Temple and Schur bounds for Fe₄ as a square

All 4 sites are Fe³⁺ (s = 5/2). H = Σ J Sᵢ·Sⱼ over 4 bonds (model values, cm⁻¹):
J = 35 on 1–4
J = 30 on 2–3, 3–4
J = 20 on 1–2
Bound E(S), the lowest energy of total spin S, and find the ground state's spin.

Bounds are rounded outwards (lower ones down, upper ones up), and the squared elements w and the terms of Schur's sum are rounded up. Errors and differences come from the printed numbers.

With S(…) summing spins, H is H₀ = 30 S(1,3)·S(2,4) plus V = −10 S₁·S₂ + 5 S₁·S₄. If S(1,3) and S(2,4) have spins a and b, H₀ has Kambe's levels ε = −15 a(a+1) − 15 b(b+1) + 15 S(S+1). Piece by piece,
  −10 S₁·S₂ ≥ −10×(5/2)×(5/2) = −62.5
  5 S₁·S₄ ≥ −5×(5/2)×(5/2 + 1) = −43.75
So V ≥ −62.5 − 43.75 = −106.25.

By Weyl, a sector's nth level is at least its nth ε − 106.25; ρ is this bound for n = 2. Its first Kambe state has ⟨H⟩ = η ≥ E, where each bond of V adds J × projection factors × the dot product of the groups it joins. V's squared elements w to other states follow from 6j symbols, and only nonzero ones are listed. Temple gives E ≥ η − Σw/(ρ − η) if η < ρ. The Schur complement gives E ≥ L if L < ρ and Σ w/(ε − 106.25 − L) ≤ η − L.

S = 0, 6 multiplets: (a, b) = (5, 5) at ε = −900, (4, 4) at −600, (3, 3) at −360, (2, 2) at −180, …
  η = −900 − 10×(1/2)×(1/2)×(−30) + 5×(1/2)×(1/2)×(−30) = −862.5, and ρ = −706.25.
  To (4, 4) at −600: w = (−10 − 5)²×275/144 < 429.69
  Temple: E ≥ −862.5 − 429.69/156.25 ≥ −865.26.
  Schur: L = −865.21 works, as 429.69/158.96 ≤ 2.7032 ≤ 2.71.

S = 1, 15 multiplets: (a, b) = (5, 5) at ε = −870, (4, 5) at −720, (5, 4) at −720, (4, 4) at −570, …
  η = −870 − 10×(1/2)×(1/2)×(−29) + 5×(1/2)×(1/2)×(−29) = −833.75, and ρ = −826.25.
  To (4, 5) at −720: w = (−10 + 5)²×3/8 = 9.375
  To (5, 4) at −720: w = (−10 − 5)²×3/8 = 84.375
  To (4, 4) at −570: w = (−10 − 5)²×11/6 = 412.5
  Temple: E ≥ −833.75 − 506.25/7.5 ≥ −901.25.
  Schur: L = −842.14 works, as 9.375/15.89 + 84.375/15.89 + 412.5/165.89 ≤ 0.59 + 5.31 + 2.487 = 8.387 ≤ 8.39.

S = 2, 21 multiplets: (a, b) = (5, 5) at ε = −810, (4, 5) at −660, (5, 4) at −660, (3, 5) at −540, …
  η = −810 − 10×(1/2)×(1/2)×(−27) + 5×(1/2)×(1/2)×(−27) = −776.25, and ρ = −766.25.
  To (4, 5) at −660: w = (−10 + 5)²×13/12 < 27.09
  To (5, 4) at −660: w = (−10 − 5)²×13/12 = 243.75
  To (4, 4) at −510: w = (−10 − 5)²×91/54 < 379.2
  Temple: E ≥ −776.25 − 650.04/10 ≥ −841.26.
  Schur: L = −789.9 works, as 27.09/23.65 + 243.75/23.65 + 379.2/173.65 ≤ 1.146 + 10.307 + 2.184 = 13.637 ≤ 13.65.

Diagonalization certifies −864.00121 ≤ E(0) ≤ −864.00120. Errors from that upper end, relative to η − E ≈ −862.5 + 864.0012 = 1.5012, with Schur and Ritz keeping the lowest Kambe states exactly:
  Weyl: ≥ −1006.25 (9476%)
  Temple: ≥ −865.26 (84%)
  1 state: ≥ −865.21 (81%), ≤ −862.5 (100%)
  2 states: ≥ −864.0055 (0.29%), ≤ −863.986 (1.0%)
  3 states: ≥ −864.00123 (<0.01%), ≤ −864.00109 (<0.01%)
With the true second level, about −579.74, in place of ρ, Temple's formula would give −862.5 − 429.69/282.76 ≈ −864.020, an error of 1.3%.

For other spins Weyl gives E(3) ≥ −826.25 from (5, 5), E(4) ≥ −706.25 from (5, 5), E(5) ≥ −556.25 from (5, 5), and no less for the rest. So S = 0 is lowest, by between −842.14 + 864.0012 = 21.8612 and −833.75 + 864.00121 = 30.25121 cm⁻¹.